Ground-state conditions that use the Hamiltonian: 8 electrons in 6 orbitals of the molecule C=NOCl with its N–O bond stretched to 2.30 Å

The molecule CH₂ClNO (SMILES C=NOCl), with its N–O bond stretched from 1.25 to 2.30 Å. Bond lengths in Å: C–N 1.25. We keep 8 electrons in 6 atom-centred combinations of RHF/cc-pVDZ orbitals, and freeze the other 32. They are 1 = p(N→O), 2 = p(O→N), 3 = sp(N), 4 = pz(O), 5 = pz(C), 6 = pz(N).

H = Σ h_pq E_pq + ½ Σ (pq|rs)(E_pq E_rs − δ_qr E_ps), where E_pq = a_p†a_q + b_p†b_q, and a and b annihilate up and down electrons. Our bounds are for this finite model, defined by these rounded integrals, with h_pq = h_qp, (pq|rs) = (qp|rs) = (rs|pq) and all others zero. All energies are in millihartree.
h11 = −3287, h22 = −3340, h33 = −3645, h44 = −3270, h55 = −2171, h66 = −3326, h12 = −22, h13 = −138, h23 = −25, h45 = 1, h56 = −130
(11|11) = 688, (11|22) = 266, (11|33) = 649, (11|44) = 237, (11|55) = 356, (11|66) = 640, (22|22) = 767, (22|33) = 260, (22|44) = 694, (22|55) = 173, (22|66) = 243, (33|33) = 796, (33|44) = 237, (33|55) = 309, (33|66) = 671, (44|44) = 789, (44|55) = 157, (44|66) = 220, (55|55) = 620, (55|66) = 364, (66|66) = 743
(12|12) = 4, (13|13) = 98, (15|15) = 3, (16|16) = 36, (23|23) = 1, (24|24) = 41, (35|35) = 3, (36|36) = 99, (56|56) = 7
(11|12) = −15, (11|13) = 21, (11|23) = 1, (11|46) = −2, (11|56) = −11, (22|12) = −7, (22|13) = 35, (22|23) = −7, (22|45) = 1, (22|46) = −2, (22|56) = −1, (33|12) = −15, (33|13) = −5, (33|46) = −2, (33|56) = −20, (44|12) = −9, (44|13) = 28, (44|23) = −7, (44|45) = 1, (44|46) = −4, (44|56) = −1, (55|12) = −7, (55|13) = −7, (55|23) = 1, (55|46) = −1, (55|56) = −7, (66|12) = −16, (66|13) = 5, (66|46) = −4, (66|56) = −10
(12|13) = 4, (12|23) = 1, (12|46) = 1, (12|56) = 1, (13|23) = −3, (13|46) = 1, (13|56) = −2, (14|24) = −1, (14|36) = 1, (15|16) = −2, (15|25) = −1, (15|36) = −2, (16|24) = 2, (16|25) = 1, (16|26) = −1, (16|34) = 1, (16|35) = −1, (16|36) = 6, (24|34) = −1, (24|36) = 3, (26|36) = −1, (35|36) = −11

We want to raise a lower bound on the energy E of the lowest singlet by using that it is an eigenstate, and not just any state. The variational 2-RDM (two-electron reduced density matrix) lower bound, or bootstrap, is a semidefinite program. Its unknowns are the one- and two-body moments (expectation values), and it minimizes ⟨H⟩ under conditions that the true state meets. The moments that it finds, the minimizer, need not be those of any state. They can be taken real, and averaged over spin rotations and the changes of orbitals' signs that leave H unchanged. They obey the sum rules ⟨N⟩ = 8, ⟨E_pq N⟩ = 8⟨E_pq⟩ and ⟨S²⟩ = 0, with ⟨b_p†a_q S₊⟩ = 0 since S₊ = Σ a_p†b_p annihilates a singlet. The usual conditions are ⟨O†O⟩ ≥ 0 for every O that removes two electrons (the P condition), adds two (Q) or moves one (G), and each splits into a singlet and a triplet block by the spin of O. We first tried the removal, attachment and spin-flip conditions below on top of P, Q and G, with thresholds just under the exact ones, but together they closed under 1% of the gap. So, to give them more to do, we start with P and Q alone. At each step we try further conditions, going on to larger ones, up to a limit, if none gains much. We shortlist them by their results, and from that list keep the cheapest that gains at least two thirds as much as the best.

For orbital 1, say, α1 = a1†a1, β1 = b1†b1, α1′ = 1 − α1, n1 = E11, m1 = 2 − n1, q1 = n1 − 1, S1 is its spin, and z1 and s1 project on zero and single occupation. A configuration lists the number of electrons in each orbital. The upper bound comes from a trial state, here the lowest singlet eigenvector, at −15596.606. Its main configurations, with their weights rounded down, are 112211 44.5%, 022211 21.9%, 112202 10.9%, 022202 9.1%, 112220 8.4%, 022220 2.4%. Numbers are computed in floating point unless they are called proved. Proved bounds are rounded outwards. Unproved energies and gains can be off by 1 in their last digit, as we round them so that they add up. Working uses the printed numbers, an expectation value given without working uses the unrounded moments, and a 0 may be a small number rounded.

Erdahl's T1 condition is ⟨O†O + OO†⟩ ≥ 0 for any sum O of products of three annihilators. The three-body terms cancel.
If O takes the state into sectors whose energies are all at least E + Δ, then ⟨O†[H, O]⟩ ≥ Δ⟨O†O⟩. With O a combination of single annihilators (removal) or creators (attachment), this is a matrix condition on the two-body moments, as in the extended Koopmans theorem. For spin flips, O is a combination of the a_p†b_q, and we add the same inequality for O†, which cancels the three-body terms.

We need proved thresholds Δ. The trial state proves E ≤ −15596.605, and P, Q, G and all of T1 prove these bounds on the neighbouring sectors, all rounded outwards.
Removing an electron gives a doublet, at least −15197.246. So removal energies are at least −15197.246 − (−15596.605) ≥ 399.
Adding an electron gives a doublet, at least −15550.001. So attachment energies are at least −15550.001 − (−15596.605) ≥ 46.
Flipping a spin gives a triplet, at least −15505.685. So spin-flip energies are at least −15505.685 − (−15596.605) ≥ 90.

Step 1. P and Q give −15694.990, which leaves a gap of 98.384. We show a few of the moments, rounded, in units of 10⁻³. We mostly pick ones that differ a lot from the trial state's, or that a test below depends on.
moment | meaning | trial state | minimizer
q2 | excess electrons in p(O→N) | 330 | 204
q1q5 | excess electrons in p(N→O) times excess electrons in pz(C) | 65 | 561
q1q6 | excess electrons in p(N→O) times excess electrons in pz(N) | −68 | −609
q2q5 | excess electrons in p(O→N) times excess electrons in pz(C) | −68 | −615
q2q6 | excess electrons in p(O→N) times excess electrons in pz(N) | 70 | 568
q5q6 | excess electrons in pz(C) times excess electrons in pz(N) | −315 | −123
E13 | an electron from sp(N) to p(N→O) | 25 | 17
Against the trial state, the minimizer changes the terms of H that move no electrons by −157.38. Among the others, it saves most on moving an electron from sp(N) to p(N→O) (−1.05), then a pair from pz(C) to pz(N) (−0.91), then two electrons from sp(N) to pz(C) and pz(N) (−0.74).

The largest Δ at which each condition holds in the trial state is 473 for removal, 57 for attachment and 97 for spin flips, and in the minimizer 323, −22 and 75. That leaves out the eigenvectors of the right-hand side's matrix with eigenvalues under 0.0001.

At each step we search separately for broken removal, attachment and spin-flip inequalities, and reserve up to two numbered tests for them in this step, and up to one in each later step, even if other kinds of test promise more. To find the other numbered tests, we scan thousands of simple inequalities at the minimizer, and pick a few that it breaks, favouring short ones with a large estimated gain. For contrast, we sometimes add one that it meets.

(1) This tests the energy of removing an electron from pz(C) and pz(N), with O = 3 b5 − b6. We write out the commutator's largest terms, with the moments as plain numbers, and add the others last.
⟨O†[H, O]⟩ = ⟨2800.5 s5 − 1914 − 1610.25 q1q5 + 1741.5 E65n6 − 1595 E65m5 − 780 q2q5 − 1936.25 q1 + …⟩ = 2800.5(0.824) − 1914 − 1610.25(0.5611) + 1741.5(0.4552) − 1595(0.4559) − 780(−0.6151) − 1936.25(−0.1872) + 399.18 ≈ 797.1
⟨O†O⟩ = ⟨5 + (9/2) q5 + ½ q6 − 3 E65⟩ = 2.4569
With Δ = 399, ⟨O†[H, O]⟩ − Δ⟨O†O⟩ = 797.1 − 399(2.4569) ≈ −183.2, which is impossible. The trial state gives 281.63. Mixing in 183.2/464.83 ≈ 39% of the trial state would repair it, so alone it can close at most that much of the gap.

(2) This tests the energy of adding an electron to p(O→N), with O = a2†.
⟨O†[H, O]⟩ = ⟨−397 + 383.5 s2 + 397 q2 − 121.5 q2q6 − 86.5 q2q5 + 45 E21 + 132 q1 + …⟩ = −397 + 383.5(0.7685) + 397(0.2041) − 121.5(0.5675) − 86.5(−0.6151) + 45(0.7327) + 132(−0.1872) + 24.2 ≈ −4.54
⟨O†O⟩ = ⟨½ − ½ q2⟩ = 0.398
With Δ = 46, ⟨O†[H, O]⟩ − Δ⟨O†O⟩ = −4.54 − 46(0.398) ≈ −22.85, which is impossible. The trial state gives 5.22. So alone it can close at most 22.85/28.07 ≈ 81% of the gap.

(3) An orbital that is empty or doubly occupied acts as a spin ½ (Anderson's pseudospin), which adding a pair flips. W = ¼[(n1 − 1)(n5 − 1) − (E15² + E51²)] is a product of the pseudospins of p(N→O) and pz(C). It is ¼ or −¾ if neither is singly occupied, and otherwise 0. So W ≤ ¼(1 − s5).
⟨¼(1 − s5) − W⟩ = ⟨¼ − ¼ s5 − ¼ q1q5 + ½ E51²⟩ = 250 − ¼(824) − ¼(561) + ½(−2) ≈ −97, which is impossible. The trial state gives 62.

T2 is like T1, but for products of a creator followed by two annihilators. Braces limit O to some orbitals. Three sets in braces give the orbitals for each of O's three factors. Doublet or quartet limits O to that spin.
A condition's cost is its number of Lagrange multipliers: one for an equation or inequality, and r(r + 1)/2 for each spin block with r rows, which makes 2034 for P, Q and G. Its least eigenvalue is that of its matrix at the current minimizer, in the moments' units, with a row for each distinct product of operators. Its gain is the rise in the bound when we add it and solve again.
To search for good orbitals for a type of condition, we estimate the gains of many choices, solve with up to three of the most promising, and list the best. Other candidates may just take the orbitals of a numbered test. In all we solve with 14 conditions, and list 10.
condition | cost | least eigenvalue | gain
(2) alone | 1 | – | 19.134
(1) alone | 1 | – | 5.171
removal energies ≥ 399 | 21 | – | 5.303
attachment energies ≥ 46 | 21 | – | 20.623
(3) for every choice of orbitals | 30 | – | 17.737
quartet T2 on {1,5,6} | 45 | −230 | 58.811
T2 on {5,6}†{6}{1,2} | 46 | −270 | 50.344
singlet G | 666 | −524 | 91.041
spin-flip energies ≥ 90 | 666 | – | 5.822
triplet G | 666 | −60 | 5.267
We keep singlet G, and the gap falls to 7.343.

Step 2. The unit is now 10⁻⁴.
moment | meaning | trial state | minimizer
s1 | p(N→O) singly occupied | 6408 | 6363
S1·S6 | spin correlation of p(N→O) and pz(N) | 263 | 798
S2·S5 | spin correlation of p(O→N) and pz(C) | 265 | 769
S5·S6 | spin correlation of pz(C) and pz(N) | −5080 | −5195
E13² | a pair from sp(N) to p(N→O) | −806 | −1097

(4) This tests the spins and occupations of p(N→O), pz(C) and pz(N) with the T2 operators u = b6†a5a6 and v = b1†a1a5, writing (u,v) for ⟨u†v + vu†⟩.
(u,u) = ⟨α5α6β6′ + α5′α6′β6⟩ = ⟨β6 + α5α6 − α5β6 − α6β6⟩ = 5497 + 21 − 3484 − 2078 = −44, which is already impossible
(v,v) = ⟨α1β1′α5 + α1′β1α5′⟩ = ⟨β1 − α1β1 + α1α5 − β1α5⟩ = 3424 − 243 + 1413 − 1922 = 2672
(u,v) = ⟨a1†b6†b1a6⟩ = −532
For O = 5u + v, (O,O) = 25(−44) + 2672 + 10(−532) = −3748, which is impossible. The trial state gives 1718.

(5) W = 5 S1·S2 − 3 S1·S6 vanishes unless p(N→O) has an unpaired electron. If only orbital 2 has one too, W ≥ −15/4, and if only 6 has, W ≥ −¾. If both have, W is ½ in the quartet and −4 or 3 in the doublets. So W ≥ −4 s1.
⟨4 s1 + 5 S1·S2 − 3 S1·S6⟩ = 4(6363) + 5(−4801) − 3(798) = −947, which is impossible. The trial state gives 957. So alone it can close at most 947/1904 ≈ 50% of the gap.

The stability condition is ⟨[O†, [H, O]]⟩ ≥ 0 for every combination O of the E_pq, which keeps N and S and so can't lower the energy.
We solve with 12 conditions, and list 9.
condition | cost | least eigenvalue | gain
(5) alone | 1 | – | 0.882
removal energies ≥ 399 | 21 | – | 0.000
attachment energies ≥ 46 | 21 | – | 0.000
quartet T2 on {1,5,6} | 45 | −145 | 2.589
T2 on {5,6}†{1}{5,6} | 46 | −235 | 2.402
T2 on {1,6}†{5}{1,6} | 46 | −144 | 2.508
triplet G | 666 | −375 | 3.004
stability condition | 666 | – | 0.000
spin-flip energies ≥ 90 | 666 | – | 0.347
The last addition has cut the gain of removal energies ≥ 399 from 5.303 to 0.000. We keep quartet T2 on {1,5,6}, and the gap falls to 4.754.

Step 3. The unit is now 10⁻⁵.
moment | meaning | trial state | minimizer
z3 | sp(N) empty | 603 | 1144
S2·S5 | spin correlation of p(O→N) and pz(C) | 2653 | 4761
S2·S6 | spin correlation of p(O→N) and pz(N) | −2883 | −4993
S3·S6 | spin correlation of sp(N) and pz(N) | 19 | 279
E13² | a pair from sp(N) to p(N→O) | −8059 | −10251

(6) The spin of pz(N) can couple to sp(N) only while that holds one electron, and S3·S6 is −¾ in a singlet and ¼ in a triplet. So S3·S6 ≤ ¼ s3.
⟨¼ s3 − S3·S6⟩ = ¼(−99) − 279 ≈ −304, which is impossible. The trial state gives 81.

(7) Let T = S3 + S4 + S5, the spin of sp(N), pz(O) and pz(C), and X = s5 − s3 − s4. If just 5 is singly occupied, X = 1 and a spin is left over, so T² ≥ ¾. Otherwise X ≤ 0. So T² ≥ ¾X.
⟨T² − ¾X⟩ = ⟨(3/2) s3 + (3/2) s4 + 2 S3·S4 + 2 S3·S5 + 2 S4·S5⟩ = (3/2)(−99) + (3/2)(638) + 2(16) + 2(−64) + 2(−313) = 86.5, so it holds. The trial state gives 644.

T2′ extends T2 by letting each of its two squares add its own single annihilators, on any of the same orbitals, to O. We can ask that a few orbitals have a positive reduced density matrix, with only the electron numbers and spins that the other orbitals can complete. Its higher moments are new unknowns, shared with any other condition on those orbitals. A density matrix has a row for each allowed state. Higher moments are chosen to make the least eigenvalue as large as possible, even where kept conditions share them.
We solve with 32 conditions, and list 12. From a long list like this one we also drop some at random, but never the best of all.
condition | cost | least eigenvalue | gain
density matrix of {3,6} | 15 | −152 | 0.326
attachment energies ≥ 46 | 21 | – | 0.002
removal energies ≥ 399 | 21 | – | 0.000
(6) for every choice of orbitals | 30 | – | 0.330
T1 on {3,5,6} | 37 | −218 | 0.295
quartet T2 on {1,3,5} | 45 | −200 | 0.418
T1 on {5,6}{3,4,6}{3,5,6} | 146 | −352 | 0.844
T1 on {3,4,5,6} | 220 | −366 | 0.907
T2′ on {3}†{5,6}{1,2,3} | 274 | −514 | 0.685
quartet T2 on {1,2,3,5} | 300 | −423 | 1.230
spin-flip energies ≥ 90 | 666 | – | 0.000
triplet G | 666 | −570 | 0.994
We keep T1 on {5,6}{3,4,6}{3,5,6}, and the gap falls to 3.910.

Step 4. The unit is now 10⁻⁴.
moment | meaning | trial state | minimizer
z3 | sp(N) empty | 60 | 98
S1·S5 | spin correlation of p(N→O) and pz(C) | −286 | −497
S2·S6 | spin correlation of p(O→N) and pz(N) | −288 | −499
S3·S6 | spin correlation of sp(N) and pz(N) | 2 | 19
E13² | a pair from sp(N) to p(N→O) | −806 | −973
Against the trial state, the minimizer changes the terms of H that move no electrons by −2.57. Among the others, it saves most on moving a pair from sp(N) to p(N→O) (−1.63), then a pair from sp(N) to pz(N) (−1.22).

(8) X = β3′ + β6 − α3′ takes integer values, so X(X − 1) ≥ 0.
⟨½X(X − 1)⟩ = ⟨α3′ − α3′β3′ − α3′β6 + β3′β6⟩ = 96 − 98 − 73 + 61 = −14, which is impossible. The trial state gives 18.8.

We solve with 10 conditions, and list 7.
condition | cost | least eigenvalue | gain
density matrix of {3,6} | 15 | −10 | 0.176
removal energies ≥ 399 | 21 | – | 0.000
attachment energies ≥ 46 | 21 | – | 0.000
T2 on {3}†{1,2,3}{4,5,6} | 216 | −42 | 0.608
quartet T2 on {1,2,3,5} | 300 | −40 | 1.136
triplet G | 666 | −66 | 0.944
spin-flip energies ≥ 90 | 666 | – | 0.000
We keep quartet T2 on {1,2,3,5}, and the gap falls to 2.774.

Step 5.
moment | meaning | trial state | minimizer
z3 | sp(N) empty | 60 | 73
S2·S5 | spin correlation of p(O→N) and pz(C) | 265 | 397
S2·S6 | spin correlation of p(O→N) and pz(N) | −288 | −441
S3·S6 | spin correlation of sp(N) and pz(N) | 2 | 22
E13² | a pair from sp(N) to p(N→O) | −806 | −871

(9) W = 3 S2·S3 − 5 S3·S6 vanishes unless sp(N) has an unpaired electron. If only orbital 2 has one too, W ≥ −9/4, and if only 6 has, W ≥ −5/4. If both have, W is −½ in the quartet and −3 or 4 in the doublets. So W ≥ −3 s3.
⟨3 s3 + 3 S2·S3 − 5 S3·S6⟩ = 3(42) + 3(−21) − 5(22) = −47, which is impossible. The trial state gives 38.

We solve with 24 conditions, and list 12.
condition | cost | least eigenvalue | gain
removal energies ≥ 399 | 21 | – | 0.000
attachment energies ≥ 46 | 21 | – | 0.009
(9) for every choice of orbitals | 120 | – | 0.043
T2 on {3}†{1,2,3}{4,5,6} | 216 | −24 | 0.191
quartet T2 on {1,2,5,6} | 300 | −43 | 0.401
density matrices of {1,3,6}, {1,5,6}, {2,5,6} and {3,5,6} | 364 | −2.9 | 0.692
spin-flip energies ≥ 90 | 666 | – | 0.000
triplet G | 666 | −19 | 0.238
T2 on {1,2,3,5,6}†{3,6}{5,6} | 750 | −28 | 0.209
quartet T2 on {1,2,3,5,6} | 1275 | −52 | 1.330
all of T1 | 2695 | −47 | 0.624
T2 on {1,3,5,6}†{1,3,6}{2,5,6} | 2874 | −42 | 0.791
We keep quartet T2 on {1,2,3,5,6}, and the gap falls to 1.444.

How much does the threshold matter? The least attachment energy, from the sectors' lowest eigenvalues, is 47.7. We impose the attachment condition with several thresholds, valid or not.
Δ | bound at the start | with our other additions
−154 | −15694.990 | −15598.050
46 | −15674.367 | −15598.044
61 | −15663.617 | −15598.004
86 | −15642.733 | −15594.488
156 | −15540.129 | over 100 above the trial state
From Δ = 86 on, a result lies above the trial state's −15596.606. So a threshold that is only guessed can give a false bound.

Our five additions cost 2432. Leaving out each addition in turn would lose 10.099, 0.000, 0.260, 0.000 and 1.330. So quartet T2 on {1,2,3,5}, for one, could now be dropped. For comparison, P, Q and G leave 4.339 alone, or 0.144 with all of T2′.

For the conditions that we kept, the Lagrange multipliers write H as a constant plus terms with nonnegative expectation values (a sum-of-squares certificate, too long to print). Rounding them and the trial state, checking in exact arithmetic and rounding the result outwards proves −15598.050 ≤ E ≤ −15596.605.
Evaluating the certificate in the trial state shows where the remaining gap is, rounded so as to add up: 0.043 in P, 0.222 in Q, 0.767 in singlet G, 0.082 in T1 on {5,6}{3,4,6}{3,5,6} and 0.330 in quartet T2 on {1,2,3,5,6}. The other conditions have under 0.001 each.